Stretching zero-point energy of 1,3-dioxetane

Consider the 4 bonds to hydrogen of 1,3-dioxetane (SMILES C1OCO1), leaving out all other motion: 1, 2, 3 and 4 are C–H (1.109 Å, a = 1.99 Å⁻¹). With Δrᵢ a bond's extension and aᵢ its Morse parameter, let xᵢ = aᵢΔrᵢ ∈ ℝ, pᵢ = −i∂/∂xᵢ and yᵢ = 1 − exp(−xᵢ). Wilson's kinetic matrix and B3LYP/def2-SVP force constants, rounded and without couplings under 0.4%, give symmetric matrices g and f. In cm⁻¹, H = p·gp + y·fy, with

p·gp = 71.8(p₁² + p₂² + p₃² + p₄²) − 3.8(p₁p₂ + p₃p₄),
y·fy = 31500(y₁² + y₂² + y₃² + y₄²) + 1000(y₁y₂ + y₃y₄).

Bound its lowest eigenvalue E. All claims are about this model, not about experiment.

Bounds, including any figure marked "at least", are rounded outwards (lower ones down, upper ones up); within lower bounds, ε and d·η/2 are rounded up, and the bonds' energies down, while the full N is shrunk slightly. The percentages below come from the printed numbers.

Uncoupled, each bond would be a Morse oscillator with energy √(gᵢᵢfᵢᵢ) − gᵢᵢ/4, in all 4·1485.9449 = 5943.7796. Since |2gᵢⱼpᵢpⱼ| ≤ ε(gᵢᵢpᵢ² + gⱼⱼpⱼ²) for ε = |gᵢⱼ|/√(gᵢᵢgⱼⱼ), and likewise for f, paying for the cross terms leaves the shares (0.973, 0.973, 0.973, 0.973) of the gᵢᵢ and (0.984, 0.984, 0.984, 0.984) of the fᵢᵢ. So E ≥ 4·1454.07 = 5816.28, and with one quantum in bond 1 the next level is at least 8619.63.

Completing a square with any vector field F(x) gives p·gp ≥ div F − F·g⁻¹F. Take F = N(y − η) for a matrix N with diagonal d, so that div F = Σdᵢ(1 − yᵢ), and put η = f⁻¹d/2. What remains is a quadratic form, and

E ≥ tr N − d·η/2 whenever f − Nᵀg⁻¹N ⪰ 0.

For N = diag(1495.5, 1495.5, 1495.5, 1495.5) that matrix has the pivots 329, 7.96, 329, 7.96, and E ≥ 5982 − 69.90. The choice N = √(gf) makes the matrix vanish. Its trace is half the sum of the harmonic frequencies 2991.2, 2991.2, 3023.0, 3023.0, which before their rounding is at least 6014.231. It has d = (1503.56, 1503.56, 1503.56, 1503.56) and η = (0.0235, 0.0235, 0.0235, 0.0235), whose unrounded values give d·η/2 ≤ 70.647. A rounded version that passes the test exactly is N = [1503.55, −7.96, 0, 0; −7.96, 1503.55, 0, 0; 0, 0, 1503.55, −7.96; 0, 0, −7.96, 1503.55], which gives 5943.554.

From above, take the product of exp(−bᵢ(1 − mᵢ)xᵢ + bᵢyᵢ), with b = (20.95, 20.95, 20.95, 20.95) and means ⟨y⟩ = m = (0.0235, 0.0235, 0.0235, 0.0235). Its energy is 2937.72 (kinetic) + 2936.49 (variances) + 70.69 (m·fm). Ritz's method multiplies it by polynomials in y. Each distance below is to the best opposite bound, 5943.596266 or 5943.596268, relative to the anharmonic correction 70.647.

method | bound | distance | time
N diagonal | ≥ 5912.10 | 45% | 20 ms
N on bonds that meet (8 entries) | ≥ 5943.584 | 0.017% | 20 ms
N full (16 entries) | ≥ 5943.584 | 0.017% | 2 ms
degree 0 (1 function) | ≤ 5945.0 | 2.0% | 20 ms
degree 2 (15 functions) | ≤ 5943.618 | 0.031% | 20 ms
degree 4 (70 functions) | ≤ 5943.596296 | 4.2×10⁻⁵% | 20 ms
degree 6 (210 functions) | ≤ 5943.596268 | 2.8×10⁻⁶% | 40 ms

Temple's inequality, with the variance 0.002388 at degree 6 and the next level's bound 8619.63, gives E ≥ 5943.596266. That beats the full N. So 5943.596266 ≤ E ≤ 5943.596268 for 1,3-dioxetane, and the uncoupled value is too high by at least 0.18.

Forcing some entries of N to zero, and maximizing its trace again, shows what the 3 kinds of pair with the largest |NᵢⱼNⱼᵢ| are worth; the loss is the fall in the lower bound. Couplings are relative to the geometric mean of the diagonal, and the correlation of the y's is the Ritz state's.

pairs | bonds | in g | in f | correlation | loss
(1,2) (3,4) | C–H, C–H | −0.026 | 0.016 | −0.021 | 31
(1,3) (2,4) | C–H, C–H | 0 | 0 | −4×10⁻¹¹ | <0.3
(1,4) (2,3) | C–H, C–H | 0 | 0 | −4×10⁻¹¹ | <0.3

For other masses, recalculate the full N, and the Ritz value at degree 6 with b and m adapted to the new g. A deuteron on bond 1 makes g₁₁ = 38.71 and 5551.879 ≤ E ≤ 5551.891.

Gaps and ratios use the printed bounds unless stated. Intermediate decimals and uncertified values are each rounded from full precision. The final lower bound is from Temple's inequality. The rounded N that is printed proves less.